Order of two Bloch levels at Γ in a tetragonal lattice with space group P4/ncc

A particle in the infinite continuum has H = −∇² + V, with

V = −0.3 C₁ − 0.3 C₂ + 0.2 C₃
C₁ = cos 2z
C₂ = sin x sin 2z + sin y sin 2z
C₃ = sin 2x cos y sin 3z − cos x sin 2y sin 3z

The coordinates are the phases bᵢ·r of the cell's reciprocal basis, so ∇² = ∂x² + ∂y² + 0.25∂z², with energies in units of ħ²b₁²/2m. Reciprocal vectors G = (h, j, l) have integer entries, and |G|² = h² + j² + 0.25l².

At Bloch vector k = (0, 0, 0), sector A is odd under (x, y, z) → (−x + π, y, z + π), (−y + π, −x + π, z + π) and (−x, y + π, −z + π). Sector B is odd under (−x + π, y, z + π), (−y + π, −x + π, z + π) and (x + π, y + π, −z). Bound their lowest levels, E_A and E_B, and Δ = E_B − E_A.

Bounds are rounded outwards (lower ones down, upper ones up). Percentages and bounds on Δ come from the printed numbers.

Term by term V ≥ −(0.3×1 + 0.3×2 + 0.2×2) = −1.3, and subdividing the cell proves V ≥ v = −0.671.

Sector A has symmetrized waves of kinetic energy 0.25, 1.25, 2.25, …, of which twelve are needed.

function | kinetic energy t | mean square
f₁ = cos z | 0.25 | 1/2
f₂ = sin x sin z + sin y sin z | 1.25 | 1/2
f₃ = sin x sin y cos z | 2.25 | 1/8
f₄ = cos 3z | 2.25 | 1/2
f₅ = sin x sin 3z + sin y sin 3z | 3.25 | 1/2
f₆ = cos 2x cos z + cos 2y cos z | 4.25 | 1/2
f₇ = sin x sin y cos 3z | 4.25 | 1/8
f₈ = sin 2x cos y sin 2z − cos x sin 2y sin 2z | 6 | 1/4
f₉ = cos 2x cos 3z + cos 2y cos 3z | 6.25 | 1/2
f₁₀ = sin 2x cos y sin 4z − cos x sin 2y sin 4z | 9 | 1/4
f₁₁ = cos 3x cos y cos 2z − cos x cos 3y cos 2z | 11 | 1/4
f₁₂ = cos 3x cos y cos 4z − cos x cos 3y cos 4z | 14 | 1/4

C₁f₁ = (1/2) f₁ + (1/2) f₄
C₂f₁ = (1/2) f₂ + (1/2) f₅
C₃f₁ = (1/2) f₈ + (1/2) f₁₀
Vf₁ = −0.15 f₁ − 0.15 f₂ − 0.15 f₄ − 0.15 f₅ + 0.1 f₈ + 0.1 f₁₀
C₁f₂ = −(1/2) f₂ + (1/2) f₅
C₂f₂ = (1/2) f₁ + f₃ − (1/2) f₄ − (1/4) f₆ − f₇ + (1/4) f₉
C₃f₂ = −(1/4) f₁₁ + (1/4) f₁₂
Vf₂ = −0.15 f₁ + 0.15 f₂ − 0.3 f₃ + 0.15 f₄ − 0.15 f₅ + 0.075 f₆ + 0.3 f₇ − 0.075 f₉ − 0.05 f₁₁ + 0.05 f₁₂

So f₁ has energy θ = 0.25 − 0.15 = 0.1, and squared couplings (after normalization) w₂ = 0.15² = 0.0225, w₄ = 0.15² = 0.0225, w₅ = 0.15² = 0.0225, w₈ = 0.1²/2 = 0.005 and w₁₀ = 0.1²/2 = 0.005. Orthogonal to f₁ and f₂, H ≥ t + v ≥ 2.25 − 0.671 = 1.579. So E = 0.0586 is a lower bound if the Schur complement of H − E on f₁ and f₂ is nonnegative. Each other function lowers that by at most the product of its couplings over t + v − E, which leaves 1/2 × [[a, b], [b, c]], with
a = 0.0414 − 0.0225/1.5204 − 0.0225/2.5204 − 0.005/5.2704 − 0.005/8.2704 ≥ 0.01612
c = 1.3414 − 0.045/1.5204 − 0.0225/2.5204 − 0.028125/3.5204 − 0.005625/5.5204 − 0.00125/10.2704 − 0.00125/13.2704 ≥ 1.29365
|b| = |−0.15 + 0.0225/1.5204 − 0.0225/2.5204| ≤ 0.14413
As a > 0 and ac ≥ b², E_A ≥ 0.0586. From above, f₁ + u f₂ has energy (0.1 − 0.3 u + 1.4 u²)/(1 + u²), and u = 0.11 gives E_A ≤ 0.0830.

Sector B starts at t = 0.25, 1.25, 2.25, …, of which twelve are needed.

function | t | mean square
g₁ = sin z | 0.25 | 1/2
g₂ = sin x cos z + sin y cos z | 1.25 | 1/2
g₃ = sin x sin y sin z | 2.25 | 1/8
g₄ = sin 3z | 2.25 | 1/2
g₅ = sin x cos 3z + sin y cos 3z | 3.25 | 1/2
g₆ = cos 2x sin z + cos 2y sin z | 4.25 | 1/2
g₇ = sin x sin y sin 3z | 4.25 | 1/8
g₈ = sin 2x cos y cos 2z − cos x sin 2y cos 2z | 6 | 1/4
g₉ = cos 2x sin 3z + cos 2y sin 3z | 6.25 | 1/2
g₁₀ = sin 2x cos y cos 4z − cos x sin 2y cos 4z | 9 | 1/4
g₁₁ = cos 3x cos y sin 2z − cos x cos 3y sin 2z | 11 | 1/4
g₁₂ = cos 3x cos y sin 4z − cos x cos 3y sin 4z | 14 | 1/4

C₁g₁ = −(1/2) g₁ + (1/2) g₄
C₂g₁ = (1/2) g₂ − (1/2) g₅
C₃g₁ = (1/2) g₈ − (1/2) g₁₀
Vg₁ = 0.15 g₁ − 0.15 g₂ − 0.15 g₄ + 0.15 g₅ + 0.1 g₈ − 0.1 g₁₀
C₁g₂ = (1/2) g₂ + (1/2) g₅
C₂g₂ = (1/2) g₁ + g₃ + (1/2) g₄ − (1/4) g₆ + g₇ − (1/4) g₉
C₃g₂ = −(1/4) g₁₁ − (1/4) g₁₂
Vg₂ = −0.15 g₁ − 0.15 g₂ − 0.3 g₃ − 0.15 g₄ − 0.15 g₅ + 0.075 g₆ − 0.3 g₇ + 0.075 g₉ − 0.05 g₁₁ − 0.05 g₁₂

Here θ = 0.25 + 0.15 = 0.4, and w₂ = 0.15² = 0.0225, w₄ = 0.15² = 0.0225, w₅ = 0.15² = 0.0225, w₈ = 0.1²/2 = 0.005 and w₁₀ = 0.1²/2 = 0.005. Keeping g₁ and g₂, with E = 0.334 below 2.25 − 0.671:
a = 0.066 − 0.0225/1.245 − 0.0225/2.245 − 0.005/4.995 − 0.005/7.995 ≥ 0.0362
c = 0.766 − 0.045/1.245 − 0.0225/2.245 − 0.028125/3.245 − 0.005625/5.245 − 0.00125/9.995 − 0.00125/12.995 ≥ 0.7098
|b| = |−0.15 − 0.0225/1.245 + 0.0225/2.245| ≤ 0.1581
As a > 0 and ac ≥ b², E_B ≥ 0.334. From above, g₁ + u g₂ has energy (0.4 − 0.3 u + 1.1 u²)/(1 + u²), and u = 0.21 gives E_B ≤ 0.370.

So far 0.251 ≤ Δ ≤ 0.3114, which already puts A lower. Now let P project on a sector's n functions of least kinetic energy, listed above or not. Ritz's upper bound ignores the rest. Schur's lower bound keeps the couplings to them, but lowers V to −0.671 among them. Aronszajn's lowers W = V + 0.671 ≥ 0 to WP(PWP)⁻¹PW, and also bounds the second level, which Temple's inequality needs.

sector | n | Ritz (upper) | Schur | Aronszajn | Temple | (upper − best lower)/splitting | time
A | 1 | 0.100 | 0.033 | 0.040 | −0.041 | 21% | 4 ms
A | 4 | 0.075 | 0.061 | 0.062 | 0.044 | 4.6% | 4 ms
A | 9 | 0.06507 | 0.06438 | 0.06438 | 0.06067 | 0.25% | 4 ms
A | 21 | 0.0644376 | 0.0644306 | 0.0644306 | 0.0643687 | 0.0025% | 5 ms
A | 47 | 0.06443107 | 0.06443101 | 0.06443101 | 0.06443018 | 2.1×10⁻⁵% | 10 ms
B | 1 | 0.400 | 0.292 | 0.302 | 0.114 | 35% | 4 ms
B | 4 | 0.3521 | 0.3438 | 0.3440 | 0.3172 | 2.9% | 4 ms
B | 9 | 0.3470 | 0.3452 | 0.3452 | 0.3329 | 0.64% | 4 ms
B | 21 | 0.345471 | 0.345453 | 0.345453 | 0.345195 | 0.0064% | 6 ms
B | 47 | 0.34545396 | 0.34545389 | 0.34545389 | 0.34545220 | 2.5×10⁻⁵% | 10 ms

Hence 0.28102282 ≤ Δ ≤ 0.28102295, and A is lower. Among all the levels at this k (uncertified), E_A is band 2 and E_B is band 3.

First-order perturbation theory gives Δ = 0.3. Second order gives 0.1 − 0.0225/1 − 0.0225/2 − 0.0225/3 − 0.005/5.75 − 0.005/8.75 ≈ 0.0573 for A, which is provably too low, by about 2.5% of |Δ|. For B it gives 0.4 − 0.0225/1 − 0.0225/2 − 0.0225/3 − 0.005/5.75 − 0.005/8.75 ≈ 0.3573, which is provably too high, by about 4.2% of |Δ|.

Against E_A ≈ 0.0644310, at n = 9 the Ritz value, 0.0650649, is 0.0006339 too high and the Schur bound, 0.0643800, is 0.0000510 too low. The omitted part of the state has mean kinetic energy 8.8 and mean potential −0.03 (uncertified), where the bound assumes −0.671. Giving every omitted function the least of their kinetic energies, 6.25, makes the Schur bound 0.0640539, which multiplies its error by 7.4. Using the floor −1.3 instead makes the Schur bound 0.0643221, which multiplies its error by 2.1.